Building the Kantorovich potential of three atoms on 9 sites of a square lattice

A finite lattice model has three atoms, at most one per site. The sites are A (0,0), B (1,0), C (2,0), D (3,0), E (0,1), F (1,1), G (2,1), H (3,1), J (3,2):

  A B C D
  E F G H
        J

The soft-core pair energy 200/(1 + r⁶/27) is rounded to w = 193, 154, 59, 36, 10, 7, 5, 2 at squared distances r² = 1, 2, 4, 5, 8, 9, 10, 13. The mean occupations are ρ = A 0.2, B 0.5, C 0.2, D 0.3, E 0.3, F 0.5, G 0.2, H 0.4, J 0.4. A plan is a mixture of configurations (lists of occupied sites) with these means, and V is the least mean repulsion of any plan. No quantum state with these occupations has less.

The pair energies are
    B   C   D   E   F   G   H   J
A 193  59   7 193 154  36   5   2
B     193  59 154 193 154  36  10
C         193  36 154 193 154  36
D               5  36 154 193  59
E                 193  59   7   5
F                     193  59  36
G                         193 154
H                             193

Given any potential u on the sites, call a configuration's repulsion minus its sum of u its net energy. If c is the lowest of the 84 net energies, averaging gives V ≥ c + Σ u_i ρ_i. Start from the potential of ρ less the one unit of charge nearest the site (its own first), rounded: u = A 101, B 190, C 214, D 89, E 102, F 207, G 268, H 139, J 50. The lowest is CEG, with c = 288 − 214 − 102 − 268 = −296, so V ≥ −296 + 448 = 152.

If every lowest configuration has at most k atoms in a set S, but ρ(S) > k, raising u on S by δ gains δ(ρ(S) − k), until a fuller configuration ties. Each step scans many sets for an S with a large gain. It lists the configurations that are lowest, then one that ties with them soonest and its present net energy. A site written twice counts double, and is raised by 2δ.
1. S = BDFGJ has ρ = 1.9 but gets 1 from CEG. ADG has 2 there, at 197 − 101 − 89 − 268 = −261, so δ = 35. Now u = (101, 225, 214, 124, 102, 242, 303, 139, 85), c = −331, V ≥ 183.5.
2. S = BDEF has ρ = 1.6 but gets 1 from ADG, CEG. DFJ has 2 there, at 131 − 124 − 242 − 85 = −320, so δ = 11. Now u = (101, 236, 214, 135, 113, 253, 303, 139, 85), c = −342, V ≥ 190.1.
3. S = ABEJ has ρ = 1.4 but gets 1 from ADG, CEG, DFJ. BFJ has 2 there, at 239 − 236 − 253 − 85 = −335, so δ = 7. Now u = (108, 243, 214, 135, 120, 253, 303, 139, 92), c = −349, V ≥ 192.9.
4. S = BDEH has ρ = 1.5 but gets 1 from ADG, BFJ, CEG, CEJ, DFJ. BFH has 2 there, at 288 − 243 − 253 − 139 = −347, so δ = 2. Now u = (108, 245, 214, 137, 122, 253, 303, 141, 92), c = −351, V ≥ 193.9.
5. S = ABDEHJ has ρ = 2.1 but gets at most 2 from ADG, BFH, BFJ, CEG, CEJ, DFJ. BDJ has 3 there, at 128 − 245 − 137 − 92 = −346, so δ = 5. Now u = (113, 250, 214, 142, 127, 253, 303, 146, 97), c = −361, V ≥ 194.4.
6. S = AABDEEFHJ has ρ = 3.1 but gets 3 from ADG, BDJ, BFH, BFJ, CEJ, DFJ. BEH has 4 there, at 197 − 250 − 127 − 146 = −326, so δ = 35. Now u = (183, 285, 214, 177, 197, 288, 303, 181, 132), c = −466, V ≥ 197.9.

The lowest configurations can now be mixed into ρ, and such a plan attains the bound:
probability | configuration | repulsion | sum of u
0.3 | BFH | 193 + 36 + 59 = 288 | 754
0.2 | ADG | 7 + 36 + 154 = 197 | 663
0.2 | CEJ | 36 + 36 + 5 = 77 | 543
0.1 | BEH | 154 + 36 + 7 = 197 | 663
0.1 | BFJ | 193 + 10 + 36 = 239 | 705
0.1 | DFJ | 36 + 59 + 36 = 131 | 597
Hence V = 0.3·288 + 0.2·197 + 0.2·77 + 0.1·197 + 0.1·239 + 0.1·131 = 197.9, which is 205.52 below the mean field, Σ_{i<j} w_ij ρ_i ρ_j = 403.42. Relative to that 205.52, the gap was 22% initially, 7.0% after step 1, 2.4% after step 3 and 1.7% after step 5.